25 free fermions in a dodecomino

· A B C D
· E F G ·
· H I J ·
K L · · ·

A to L are unit squares. Spinless fermions fill the lowest 25 levels λₙ of the continuum −∇² in their union, which has hard walls. Bound each level and the total energy. How evenly do they spread?

Bounds are rounded outwards (lower ones down, upper ones up). Gaps and percentages come from the printed bounds.

With area 12, the Li–Yau bound on the sum is 2π×25²/12 ≥ 327.2. Cutting the region into rectangles, and freeing each side that isn't entirely wall, lowers every level. A rectangle's levels are π² times the sum of (half-waves/length)² along x and y:

piece | size | hard on | levels/π²
ABCEFGHIJ | 3×3 | left, top | (1/6)² + (1/6)² = 1/18; (1/6)² + (1/2)² = 5/18; (1/2)² + (1/6)² = 5/18; (1/2)² + (1/2)² = 1/2; (1/6)² + (5/6)² = 13/18; (5/6)² + (1/6)² = 13/18; (1/2)² + (5/6)² = 17/18; (5/6)² + (1/2)² = 17/18; (1/6)² + (7/6)² = 25/18; (5/6)² + (5/6)² = 25/18; (7/6)² + (1/6)² = 25/18; (1/2)² + (7/6)² = 29/18; (7/6)² + (1/2)² = 29/18; (5/6)² + (7/6)² = 37/18; (7/6)² + (5/6)² = 37/18; (1/6)² + (3/2)² = 41/18; (3/2)² + (1/6)² = 41/18; (1/2)² + (3/2)² = 5/2; (3/2)² + (1/2)² = 5/2; (7/6)² + (7/6)² = 49/18; too high: (5/6)² + (3/2)² = 53/18
D | 1×1 | right, bottom, top | (1/2)² + 1 = 5/4; too high: (3/2)² + 1 = 13/4
KL | 2×1 | left, right, bottom | (1/2)² + (1/2)² = 1/2; 1 + (1/2)² = 5/4; (1/2)² + (3/2)² = 5/2; (3/2)² + (1/2)² = 5/2; too high: 1 + (3/2)² = 13/4

Hard partitions raise every level:

piece | size | levels/π²
ABCEFGHIJ | 3×3 | (1/3)² + (1/3)² = 2/9; (1/3)² + (2/3)² = 5/9; (2/3)² + (1/3)² = 5/9; (2/3)² + (2/3)² = 8/9; (1/3)² + 1 = 10/9; 1 + (1/3)² = 10/9; (2/3)² + 1 = 13/9; 1 + (2/3)² = 13/9; (1/3)² + (4/3)² = 17/9; (4/3)² + (1/3)² = 17/9; 1 + 1 = 2; (2/3)² + (4/3)² = 20/9; (4/3)² + (2/3)² = 20/9; 1 + (4/3)² = 25/9; (4/3)² + 1 = 25/9; (1/3)² + (5/3)² = 26/9; (5/3)² + (1/3)² = 26/9; (2/3)² + (5/3)² = 29/9; (5/3)² + (2/3)² = 29/9; (4/3)² + (4/3)² = 32/9; 1 + (5/3)² = 34/9; (5/3)² + 1 = 34/9; too high: (1/3)² + 2² = 37/9
D | 1×1 | 1 + 1 = 2; too high: 1 + 2² = 5
KL | 2×1 | (1/2)² + 1 = 5/4; 1 + 1 = 2; (3/2)² + 1 = 13/4; too high: (1/2)² + 2² = 17/4

Crouzeix–Raviart levels μₙ on triangles of diameter at most h give 1/λₙ ≤ 1/μₙ + (0.1893h)² (Liu). This proves λ₂₉ ≥ 39.2, which lets the Lehmann–Goerisch method turn 28 piecewise polynomial Ritz functions into lower bounds. Level by level, there are four lower bounds and two upper ones:

n | ≥ cut | ≥ enclosing 5×4 box | ≥ Liu | ≥ Lehmann | ≤ Ritz | ≤ partitioned
1 | 0.54 | 1.01 | 2.14 | 2.14914 | 2.14915 | 2.20
2 | 2.74 | 2.19 | 5.11 | 5.14071 | 5.14073 | 5.49
3 | 2.74 | 2.86 | 5.46 | 5.47546 | 5.47547 | 5.49
4 | 4.93 | 4.04 | 7.81 | 7.87333 | 7.87335 | 8.78
5 | 4.93 | 4.16 | 9.64 | 9.71743 | 9.71746 | 10.97
6 | 7.12 | 5.94 | 10.41 | 10.47661 | 10.47663 | 10.97
7 | 7.12 | 6.02 | 10.94 | 11.00318 | 11.00320 | 12.34
8 | 9.32 | 6.93 | 12.36 | 12.44042 | 12.44044 | 14.26
9 | 9.32 | 7.13 | 14.03 | 14.11516 | 14.11518 | 14.26
10 | 12.33 | 8.78 | 15.04 | 15.13653 | 15.13655 | 18.65
11 | 12.33 | 9.10 | 16.78 | 16.90274 | 16.90277 | 18.65
12 | 13.70 | 10.26 | 18.42 | 18.58854 | 18.58857 | 19.74
13 | 13.70 | 10.48 | 18.68 | 18.84139 | 18.84141 | 19.74
14 | 13.70 | 11.44 | 19.60 | 19.73920 | 19.73921 | 19.74
15 | 15.90 | 11.86 | 21.18 | 21.36632 | 21.36635 | 21.94
16 | 15.90 | 12.33 | 21.37 | 21.58194 | 21.58204 | 21.94
17 | 20.28 | 13.42 | 24.67 | 24.90673 | 24.90690 | 27.42
18 | 20.28 | 14.82 | 26.38 | 26.67693 | 26.67721 | 27.42
19 | 22.48 | 15.42 | 27.44 | 27.75263 | 27.75294 | 28.52
20 | 22.48 | 15.81 | 27.56 | 27.95093 | 27.95118 | 28.52
21 | 24.67 | 16.18 | 29.28 | 29.65358 | 29.65398 | 31.81
22 | 24.67 | 16.67 | 29.87 | 30.25357 | 30.25419 | 31.81
23 | 24.67 | 17.00 | 30.70 | 31.17466 | 31.17546 | 32.08
24 | 24.67 | 18.97 | 31.50 | 31.95923 | 31.96007 | 35.10
25 | 26.86 | 19.73 | 34.02 | 34.51294 | 34.51525 | 37.29

Below, bracketing sums the cut and partitioned columns, and the finer Liu row and the last row sum theirs. The other rows are separate runs. Rows with a polynomial degree use Lehmann–Goerisch and Ritz, on meshes that are plain or graded towards the re-entrant corners. Liu's totals are compared with the last upper bound.

method | size | total ≥ | total ≤ | gap/upper | time
bracketing | 3 and 3 pieces | 357 | 506 | 29% | –
Liu, h = 0.35 | 540 edges | 410.3 | – | 14% | 90 ms
Liu, h = 0.088 | 9072 edges | 470.3 | – | 1.1% | 1.7 s
degree 2 | 157 functions | no bound, as Ritz value 28 is 41.09 | 500.3 | – | 10 ms
degree 3 | 379 functions | 462 | 478 | 3.3% | 50 ms
degree 3, graded | 685 functions | 466.6 | 476.5 | 2.1% | 90 ms
degree 5, graded | 2851 functions | 475.3893 | 475.3957 | 0.0013% | 0.3 s

A uniform gas would have 2.08 particles per unit area. The trial determinant has these densities, uncertified:

   · 1.82 2.27 2.28 1.38
   · 2.28 2.74 2.29    ·
   · 2.31 2.28 1.88    ·
1.45 2.02    ·    ·    ·